Charge transfer with three strictly correlated electrons on 8 sites of a square lattice

A finite lattice model has three electrons, at most one per site. The sites are A (1,0), B (0,1), C (1,1), D (0,2), E (7,0), F (5,1), G (6,1), H (7,1):

    A           E
  B C       F G H
  D

The Coulomb pair energy 60/r is rounded to w = 60, 42, 30, 27, 15, 15, 12, 12, 10, 10, 9, 8, 8 at squared distances r² = 1, 2, 4, 5, 16, 17, 25, 26, 36, 37, 49, 50, 53. For 0 ≤ x ≤ 0.7 the mean occupations are ρ = A 0.2, B 0.2, C x, D x, E 0.6, F 0.5, G 0.7 − x, H 0.8 − x. A plan is a mixture of configurations (lists of occupied sites) with these means, and V(x) is the least mean repulsion of any plan.

The pair energies are
   B  C  D  E  F  G  H
A 42 60 27 10 15 12 10
B    60 60  8 12 10  9
C       42 10 15 12 10
D           8 12 10  8
E             27 42 60
F                60 30
G                   60

Lower bounds. For a potential u on the sites, let c be the least of repulsion minus summed u over the 56 configurations. Averaging over a plan gives V(x) ≥ c + Σ u_i ρ_i(x), a line of slope u_C + u_D − u_G − u_H. Each u below is optimal at the stated x, and a configuration that attains c is in brackets.
1. At x = 0, u = (4, 1, 4, 0, 84, 70, 115, 103) has c = 82 − 222 = −140 (AGH) and Σuρ = 249.3 − 214x, so V ≥ 109.3 − 214x.
2. At x = 0.7, u = (22, 32, 37, 17, 0, 9, 4, 0) has c = 60 − 54 = 6 (ABE) and Σuρ = 18.1 + 50x, so V ≥ 24.1 + 50x.
3. Lines 1 and 2 cross at x ≈ 0.32, where u = (5, 1, 5, 0, 35, 10, 23, 39) has c = 45 − 44 = 1 (ADH) and Σuρ = 74.5 − 57x, so V ≥ 75.5 − 57x.
4. Lines 1 and 3 cross at x ≈ 0.22, where u = (5, 1, 5, 0, 67, 42, 69, 85) has c = 64 − 141 = −77 (AEG) and Σuρ = 178.7 − 149x, so V ≥ 101.7 − 149x.
5. Lines 2 and 3 cross at x ≈ 0.48, where u = (0, 10, 15, 10, 10, 5, 17, 13) has c = 49 − 27 = 22 (ADG) and Σuρ = 32.8 − 5x, so V ≥ 54.8 − 5x.
6. Lines 1 and 4 cross at x ≈ 0.12, where u = (5, 1, 5, 0, 67, 70, 97, 85) has c = 64 − 169 = −105 (AEG) and Σuρ = 212.3 − 177x, so V ≥ 107.3 − 177x.
7. Lines 3 and 4 cross at x ≈ 0.28, where u = (5, 1, 5, 0, 67, 42, 55, 71) has c = 64 − 127 = −63 (AEG) and Σuρ = 157.7 − 121x, so V ≥ 94.7 − 121x.
8. Lines 3 and 5 cross at x ≈ 0.40, where u = (5, 0, 5, 0, 35, 10, 22, 38) has c = 45 − 43 = 2 (ADH) and Σuρ = 72.8 − 55x, so V ≥ 74.8 − 55x.
9. Lines 2 and 5 cross at x ≈ 0.56, where u = (7, 17, 22, 17, 0, 9, 4, 0) has c = 45 − 24 = 21 (ADE) and Σuρ = 12.1 + 35x, so V ≥ 33.1 + 35x.
10. Lines 1 and 6 cross at x ≈ 0.05, where u = (4, 1, 4, 0, 67, 70, 98, 86) has c = 82 − 188 = −106 (AGH) and Σuρ = 213.6 − 180x, so V ≥ 107.6 − 180x.
11. Lines 5 and 9 cross at x ≈ 0.54, where u = (0, 10, 15, 10, 10, 2, 14, 10) has c = 45 − 20 = 25 (ADE) and Σuρ = 26.8 + x, so V ≥ 51.8 + x.

Upper bounds. At both ends, and wherever the highest line changes, a plan attains it:
x = 0: 0.3 EFH + 0.2 AGH + 0.2 BGH + 0.2 EFG + 0.1 EGH costs 0.3·117 + 0.2·82 + 0.2·79 + 0.2·129 + 0.1·162 = 109.3.
Lines 1 and 10, x = 1.7/34 = 0.05: 0.35 EFH + 0.2 AGH + 0.15 EFG + 0.1 BEG + 0.1 BGH + 0.05 CGH + 0.05 DGH costs 0.35·117 + 0.2·82 + 0.15·129 + 0.1·60 + 0.1·79 + 0.05·82 + 0.05·78 = 98.6.
Lines 10 and 6, x = 0.3/3 = 0.1: 0.3 EFH + 0.2 AGH + 0.2 BEG + 0.1 CGH + 0.1 DFH + 0.1 EFG costs 0.3·117 + 0.2·82 + 0.2·60 + 0.1·82 + 0.1·50 + 0.1·129 = 89.6.
Lines 6 and 4, x = 5.6/28 = 0.2: 0.2 AEG + 0.2 BEG + 0.2 DFH + 0.2 EFH + 0.1 CFH + 0.1 CGH costs 0.2·64 + 0.2·60 + 0.2·50 + 0.2·117 + 0.1·55 + 0.1·82 = 71.9.
Lines 4 and 7, x = 7/28 = 0.25: 0.25 DFH + 0.2 AEG + 0.2 BEG + 0.15 CFH + 0.1 EFH + 0.05 CEG + 0.05 CEH costs 0.25·50 + 0.2·64 + 0.2·60 + 0.15·55 + 0.1·117 + 0.05·64 + 0.05·80 = 64.45.
Lines 7 and 3, x = 19.2/64 = 0.3: 0.3 DFH + 0.2 AEG + 0.1 BEF + 0.1 BEG + 0.1 CEG + 0.1 CEH + 0.1 CFH costs 0.3·50 + 0.2·64 + 0.1·47 + 0.1·60 + 0.1·64 + 0.1·80 + 0.1·55 = 58.4.
Lines 3 and 8, x = 0.7/2 = 0.35: 0.25 CEG + 0.25 DFH + 0.2 BEF + 0.1 ADH + 0.1 AEG + 0.05 CEH + 0.05 CFH costs 0.25·64 + 0.25·50 + 0.2·47 + 0.1·45 + 0.1·64 + 0.05·80 + 0.05·55 = 55.55.
Lines 8 and 5, x = 20/50 = 0.4: 0.3 CEG + 0.2 ADH + 0.2 BEF + 0.1 CFH + 0.1 DEF + 0.1 DFH costs 0.3·64 + 0.2·45 + 0.2·47 + 0.1·55 + 0.1·47 + 0.1·50 = 52.8.
Lines 5 and 11, x = 3/6 = 0.5: 0.2 BEF + 0.2 CDH + 0.2 CEF + 0.1 ADG + 0.1 ADH + 0.1 CEG + 0.1 DEF costs 0.2·47 + 0.2·60 + 0.2·52 + 0.1·49 + 0.1·45 + 0.1·64 + 0.1·47 = 52.3.
Lines 11 and 9, x = 18.7/34 = 0.55: 0.25 CDH + 0.25 CEF + 0.2 BEF + 0.15 ADG + 0.05 ADE + 0.05 CDE + 0.05 DEF costs 0.25·60 + 0.25·52 + 0.2·47 + 0.15·49 + 0.05·45 + 0.05·60 + 0.05·47 = 52.35.
Lines 9 and 2, x = 9/15 = 0.6: 0.2 BEF + 0.2 CDE + 0.2 CDH + 0.2 CEF + 0.1 ADF + 0.1 ADG costs 0.2·47 + 0.2·60 + 0.2·60 + 0.2·52 + 0.1·54 + 0.1·49 = 54.1.
x = 0.7: 0.3 CDE + 0.2 CDF + 0.1 ABE + 0.1 ADF + 0.1 BEF + 0.1 CDH + 0.1 CEF costs 0.3·60 + 0.2·69 + 0.1·60 + 0.1·54 + 0.1·47 + 0.1·60 + 0.1·52 = 59.1.
Mixing neighbouring plans attains it in between, so V is exact throughout. Its greatest sag below its end-to-end chord is 29.39, and relative to that the largest gap was 57% with 2 lines, 22% with 3, 15% with 4, 7.9% with 5, 3.3% with 6, 2.1% with 7 or 8 and 0.87% with 9 or 10.

At a kink two potentials are optimal, so their difference stops a combination of counts n from fluctuating:
x | slope | in every optimal plan
0.05 | −214 → −180 | n(EGH) = 2
0.1 | −180 → −177 | n(AC) − n(GH) = −1
0.2 | −177 → −149 | n(FG) = 1
0.25 | −149 → −121 | n(GH) = 1
0.3 | −121 → −57 | n(ABCD) = 1
0.35 | −57 → −55 | n(BGH) = 1
0.4 | −55 → −5 | 3n(BCD) − 4n(EH) = −1
0.5 | −5 → 1 | n(FGH) = 1
0.55 | 1 → 35 | n(EGH) = 1
0.6 | 35 → 50 | n(ABC) = 1
For any bias b between −121 and −57, V(x) − bx is least at x = 0.3.